Sturm sequences for a spin-1 condensate of 17 atoms

Three boson modes hold 17 atoms with n₊ = n₋, and H = Un₀n₊ + δn₊ + g(a₊†a₋†a₀² + h.c.). Enclose the two lowest levels E₀ and E₁ for
  (a) U = 2, δ = −3, g = 2
  (b) U = 1, δ = 1, g = 1
  (c) U = 2, δ = 8, g = 3
  (d) U = −2, δ = 2, g = 3

Bounds are rounded outwards (lower ones down, upper ones up), and square roots are rounded up. Percentages come from the rounded numbers as printed, and are rounded up.

(a) In the states with n₊ = k, for k = 0 to 8, H is tridiagonal, and the squared element from k to k + 1 is cₖ = g²(k + 1)²(17 − 2k)(16 − 2k). The diagonal is d = (0, 27, 46, 57, 60, 55, 42, 21, −8), and c = (1088, 3360, 5616, 7040, 7200, 6048, 3920, 1536). With √c ≤ (33, 58, 75, 84, 84.9, 77.8, 62.7, 39.2), Gershgorin gives E₀ ≥ −108.9. Gaussian elimination writes H − E as a sum of squares, weighted by the pivots q₀ = d₀ − E and qₖ₊₁ = dₖ₊₁ − E − cₖ/qₖ. By Sylvester's law of inertia, as many are negative as there are levels below E. They are exact fractions, shown rounded:
E | pivots (rounded) | levels below E
−95 | 95.00, 110.55, 110.61, 101.23, 85.45, 65.74, 45.00, 28.90, 33.85 | 0
−94 | 94.00, 109.43, 109.29, 99.62, 83.33, 62.59, 39.38, 15.45, −13.39 | 1
−63 | 63.00, 72.73, 62.80, 30.58, −107.25, 185.13, 72.33, 29.81, 3.47 | 1
−62 | 62.00, 71.45, 60.98, 26.90, −139.74, 168.52, 68.11, 25.45, −6.36 | 2
So −95 < E₀ < −94 and −63 < E₁ < −62. E₁ − E₀ is 32 to within 3.2%.

(b) The diagonal is d = (0, 16, 28, 36, 40, 40, 36, 28, 16), and c = (272, 840, 1404, 1760, 1800, 1512, 980, 384). With √c ≤ (16.5, 29, 37.5, 42, 42.5, 38.9, 31.4, 19.6), Gershgorin gives E₀ ≥ −44.5.
E | pivots (rounded) | levels below E
−37.1 | 37.10, 45.77, 46.75, 43.07, 36.23, 27.42, 17.96, 10.53, 16.64 | 0
−37 | 37.00, 45.65, 46.60, 42.87, 35.95, 26.92, 16.84, 6.82, −3.32 | 1
−21.6 | 21.60, 25.01, 16.01, −30.10, 120.08, 46.61, 25.16, 10.65, 1.54 | 1
−21.5 | 21.50, 24.85, 15.70, −31.95, 116.58, 46.06, 24.67, 9.78, −1.76 | 2
So −37.1 < E₀ < −37 and −21.6 < E₁ < −21.5. E₁ − E₀ is 15.5 to within 0.7%.

(c) The diagonal is d = (0, 38, 68, 90, 104, 110, 108, 98, 80), and c = (2448, 7560, 12636, 15840, 16200, 13608, 8820, 3456). With √c ≤ (49.5, 87, 112.5, 125.9, 127.3, 116.7, 94, 58.8), Gershgorin gives E₀ ≥ −149.2.
E | pivots (rounded) | levels below E
−125 | 125.00, 143.42, 140.29, 124.93, 102.21, 76.50, 55.11, 62.96, 150.10 | 0
−124 | 124.00, 142.26, 138.86, 123.00, 99.22, 70.73, 39.59, −0.76, 4765.30 | 1
−71 | 71.00, 74.52, 37.55, −175.49, 265.26, 119.93, 65.53, 34.41, 50.56 | 1
−70 | 70.00, 73.03, 34.48, −206.49, 250.71, 115.38, 60.06, 21.16, −13.36 | 2
So −125 < E₀ < −124 and −71 < E₁ < −70. E₁ − E₀ is 54 to within 1.9%.

(d) The diagonal is d = (0, −28, −48, −60, −64, −60, −48, −28, 0), and c = (2448, 7560, 12636, 15840, 16200, 13608, 8820, 3456). With √c ≤ (49.5, 87, 112.5, 125.9, 127.3, 116.7, 94, 58.8), Gershgorin gives E₀ ≥ −317.2.
E | pivots (rounded) | levels below E
−278 | 278.00, 241.19, 198.66, 154.39, 111.40, 72.58, 42.52, 42.57, 196.81 | 0
−277 | 277.00, 240.16, 197.52, 153.03, 109.49, 69.04, 31.90, −27.52, 402.59 | 1
−197 | 197.00, 156.57, 100.72, 11.54, −1239.82, 150.07, 58.32, 17.77, 2.47 | 1
−196 | 196.00, 155.51, 99.39, 8.86, −1655.98, 145.78, 54.66, 6.63, −325.59 | 2
So −278 < E₀ < −277 and −197 < E₁ < −196. E₁ − E₀ is 81 to within 1.3%.